Diamagnetism and the Landau bound combined

(a) A particle in the plane has H = Π² + V, where Π = p − A and ħ = 2m = 1. The field curl A is B = 9r/2, and V = 2r⁴ − 3r². Enclose its lowest energy E₀ over all angular momenta.
(b) As in (a), with B = 6r.

Bounds are rounded outwards (lower ones down, upper ones up). Gaps and percentages come from the rounded numbers as printed.

(a) As [Π₁, Π₂] = iB, Π² − B is a square. By the diamagnetic inequality also Π² ≥ div W − W² for any radial field W, with div W = W′ + W/r. Mixing them in shares θ and 1 − θ gives H ≥ U = V + θB + (1 − θ)(div W − W²).

θ = 1 has U = 2r⁴ − 3r² + 9r/2, and
  U = r(r − 1)²(2r + 4) + 3r² + r/2 ≥ 0
so E₀ ≥ 0.

θ = 0 with W = r² + 1/8 has
  U = 2r⁴ − 3r² + (−r⁴ − r²/4 + 3r − 1/64 + 1/(8r)) = r⁴ − 13r²/4 + 3r − 1/64 + 1/(8r)
  r(U − 47/64) = r⁵ − 13r³/4 + 3r² − 3r/4 + 1/8 = (r − 1)²[(1/2)(r − 1/2)² + r³ + 11r²/8] + r⁴/8 ≥ 0
so E₀ ≥ 47/64 > 0.734.

θ = 3/4 with W = 2r + 1/4 has
  U = 2r⁴ − 3r² + (3/4)(9r/2) + (1/4)(−4r² − r + 63/16 + 1/(4r)) = 2r⁴ − 4r² + 25r/8 + 63/64 + 1/(16r)
  r(U − 44/25) = 2r⁵ − 4r³ + 25r²/8 − 1241r/1600 + 1/16 = (r − 1/5)²[(r − 2/3)²(2r + 3595/1536) + (2883/2560)(r − 190/279)²] + 9r³/1600 + 97r²/4000 ≥ 0
so E₀ ≥ 44/25 = 1.76.

Upper bound. Take A azimuthal, of size 3r²/2. Radial states see the potential 17r⁴/4 − 3r². Take ψ = (1 + 3r²/2)φ with φ = e^(−7r²/4), so that ψ′/φ = −21r³/4 − r/2. Averaging over the normalized φ², ⟨rⁿ⁺²⟩/⟨rⁿ⟩ = (n + 2)/7, so ⟨r²⟩ = 2/7, ⟨r⁴⟩ = 8/49, ⟨r⁶⟩ = 48/343 and ⟨r⁸⟩ = 384/2401. Then
  norm = ⟨9r⁴/4 + 3r² + 1⟩ = 18/49 + 6/7 + 1 = 109/49
  kinetic = ⟨441r⁶/16 + 21r⁴/4 + r²/4⟩ = 27/7 + 6/7 + 1/14 = 67/14
  potential = ⟨153r⁸/16 + 6r⁶ − 19r⁴/4 − 3r²⟩ = 3672/2401 + 288/343 − 38/49 − 6/7 = 1768/2401
and E₀ ≤ (67/14 + 1768/2401)/(109/49) = 26517/10682 < 2.483.

So 1.760 ≤ E₀ ≤ 2.483, a gap of 23% of ⟨Π²⟩ (3.09). Numerically (uncertified) E₀ ≈ 2.4710. On the same scale the lower bounds 0.000, 0.734 and 1.760 miss it by 80%, 56% and 23%, and the upper by 0.39%.

(b) θ = 1 has U = 2r⁴ − 3r² + 6r, and
  U = r(r − 1)²(2r + 4) + 3r² + 2r ≥ 0
so E₀ ≥ 0.

θ = 0 with W = r² + 1/6 has
  U = 2r⁴ − 3r² + (−r⁴ − r²/3 + 3r − 1/36 + 1/(6r)) = r⁴ − 10r²/3 + 3r − 1/36 + 1/(6r)
  r(U − 3/4) = r⁵ − 10r³/3 + 3r² − 7r/9 + 1/6 = (r − 1)²[(8/27)(r − 3/4)² + r³ + 89r²/54] + r⁴/18 ≥ 0
so E₀ ≥ 3/4 = 0.75.

θ = 3/4 with W = 5r/2 + 1/2 has
  U = 2r⁴ − 3r² + (3/4)·6r + (1/4)(−25r²/4 − 5r/2 + 19/4 + 1/(2r)) = 2r⁴ − 73r²/16 + 31r/8 + 19/16 + 1/(8r)
  r(U − 289/128) = 2r⁵ − 73r³/16 + 31r²/8 − 137r/128 + 1/8 = (r − 3/4)²[(r − 1/4)²(2r + 32/9) + 4r²/9 + 37r/108] + 53r³/432 ≥ 0
so E₀ ≥ 289/128 > 2.257.

Upper bound. Take A azimuthal, of size 2r². Radial states see the potential 6r⁴ − 3r². Take ψ = (1 + 3r²/2)φ with φ = e^(−2r²), so that ψ′/φ = −6r³ − r. Averaging over the normalized φ², ⟨rⁿ⁺²⟩/⟨rⁿ⟩ = (n + 2)/8, so ⟨r²⟩ = 1/4, ⟨r⁴⟩ = 1/8, ⟨r⁶⟩ = 3/32 and ⟨r⁸⟩ = 3/32. Then
  norm = ⟨9r⁴/4 + 3r² + 1⟩ = 9/32 + 3/4 + 1 = 65/32
  kinetic = ⟨36r⁶ + 12r⁴ + r²⟩ = 27/8 + 3/2 + 1/4 = 41/8
  potential = ⟨27r⁸/2 + 45r⁶/4 − 3r⁴ − 3r²⟩ = 81/64 + 135/128 − 3/8 − 3/4 = 153/128
and E₀ ≤ (41/8 + 153/128)/(65/32) = 809/260 < 3.112.

So 2.257 ≤ E₀ ≤ 3.112, a gap of 23% of ⟨Π²⟩ (3.73). Numerically (uncertified) E₀ ≈ 3.1025. On the same scale the lower bounds 0.000, 0.750 and 2.257 miss it by 83%, 63% and 23%, and the upper by 0.25%.